Consistent marginals for a spin-(1, ½, ½) Heisenberg strip with three sites, one triangle and one square per cell

Each cell n ∈ ℤ has spins aₙ, bₙ and cₙ of lengths 1, ½ and ½ (ħ = 1), and

H = Σₙ [aₙ·bₙ + aₙ·aₙ₊₁ + aₙ·bₙ₊₁ + bₙ·cₙ₊₁ + cₙ·cₙ₊₁ + cₙ·aₙ₊₂].

Bound the ground-state energy per cell, e, by requiring a cluster's density matrix to look translation invariant.

Gaps and percentages come from the printed, rounded numbers, unless stated otherwise.

On the consecutive sites a₁, b₁, c₁, a₂, b₂, c₂, a₃ (written a₁…a₃), sharing each term equally among its copies gives

K = (1/2) (a₁·b₁ + a₂·b₂ + a₁·a₂ + a₂·a₃) + a₁·b₂ + b₁·c₂ + c₁·c₂ + c₁·a₃,

whose translates add up to H. The lowest sectors of K begin at −4.2035 for total spin 0 (13 multiplets), −3.728 for 1 (30) and −2.779 for 2 (29). So e ≥ −4.204 (bounds are verified and rounded outwards). Averaged over translations, the true state has the same reduced density matrix (marginal) on a₁…a₂ and a₂…a₃, and minimizing ⟨K⟩ under that condition raises the bound to −3.664. To see what matters, each row below requires one more operator to have the same mean on all its copies in the cluster. Each was picked for its gain and simplicity, from up to 13 tried at that step.

operator | copies' means in the previous optimal density matrix | e ≥ | part of the full gain so far | lost if only this row is dropped (from unrounded values)
aₙ·bₙ | −0.48, 0.33 | −3.924 | 52% | 12%
(aₙ·aₙ₊₁)² | 1.32, 2.28 | −3.794 | 76% | 6%
bₙ·cₙ | 0.16, 0.05 | −3.769 | 81% | 17%
{aₙ·aₙ₊₁, aₙ₊₁·cₙ} (anticommutator) | −0.77, −0.31 | −3.722 | 89% | 6%
aₙ·cₙ | 0.01, −0.12 | −3.710 | 91% | 8%
cₙ·aₙ₊₁ | 0.29, 0.17 | −3.677 | 98% | 7%
{aₙ·aₙ₊₁, aₙ₊₁·bₙ} (anticommutator) | −0.06, 0.09 | −3.673 | 98% | 0.9%

The multipliers of these conditions add terms that cancel between translates. Rounded, they give the certificate

K′ = 0.05 a₁·b₁ + 0.95 a₂·b₂ + 0.5 a₁·a₂ + 0.5 a₂·a₃ + a₁·b₂ + b₁·c₂ + c₁·c₂ + c₁·a₃ − 0.15 (a₁·a₂)² + 0.15 (a₂·a₃)² + 1.2 b₁·c₁ − 1.2 b₂·c₂ − 0.15 {a₁·a₂, a₂·c₁} + 0.15 {a₂·a₃, a₃·c₂} + 0.4 a₁·c₁ − 0.4 a₂·c₂ + 0.55 c₁·a₂ − 0.55 c₂·a₃ − 0.05 {a₁·a₂, a₂·b₁} + 0.05 {a₂·a₃, a₃·b₂}.

The lowest sectors of K′ begin at −3.676 for total spin 0, −3.661 for 1 and −3.440 for 2. So e ≥ −3.676. The last row's −3.673 uses the multipliers before rounding, and the full −3.664 uses all the conditions, in separate certificates.

Matrix-product states of bond dimension χ give e ≤ −2.379 (χ = 2), −2.632 (χ = 4), −2.734 (χ = 8), −2.772 (χ = 16) and −2.795 (χ = 32). The best product state found has −2.099, so the correlation energy is about 0.696. The table's three lower bounds impose no condition, equal means for the terms of H, and equal marginals. The gap from the third to −2.795 is given relative to the correlation energy.

best cluster tried of each length | states | no condition | terms of H | marginals | gap | time
a₁…a₃ | 432 | −4.204 | −3.855 | −3.664 | 125% | 0.2 s
a₁…b₃ | 864 | −3.796 | −3.545 | −3.450 | 94% | 0.3 s
b₁…a₄ | 1728 | −3.843 | −3.355 | −3.179 | 55% | 0.7 s
b₁…b₄ | 3456 | −3.397 | −3.042 | −2.960 | 24% | 3 s

Hence −2.960 ≤ e ≤ −2.795. The lower bound comes from the marginals on b₁…b₄, by a separate certificate that is not printed. On b₁…b₄, operators outside H close 33% of the gap left at −3.042.

uncertified mean (a selection) | optimum on 7 spins | on 10 | trial state
aₙ·bₙ | 0.181 | −0.110 | −0.591
aₙ·aₙ₊₁ | −1.182 | −1.159 | −1.161
aₙ·bₙ₊₁ | −0.898 | −0.347 | 0.243
bₙ·cₙ₊₁ | −0.653 | −0.478 | −0.404
cₙ·cₙ₊₁ | −0.209 | −0.245 | −0.274
cₙ·aₙ₊₂ | −0.902 | −0.620 | −0.608
(aₙ·aₙ₊₁)² | 1.758 | 2.124 | 2.149
bₙ·cₙ | 0.149 | 0.174 | 0.203

The optimum has entropy 0.72 bits on a₁…a₃ but 3.87 on a₁…a₂, a drop that no translation-invariant state can have. On b₁…b₄ the drop is 0.50 bits.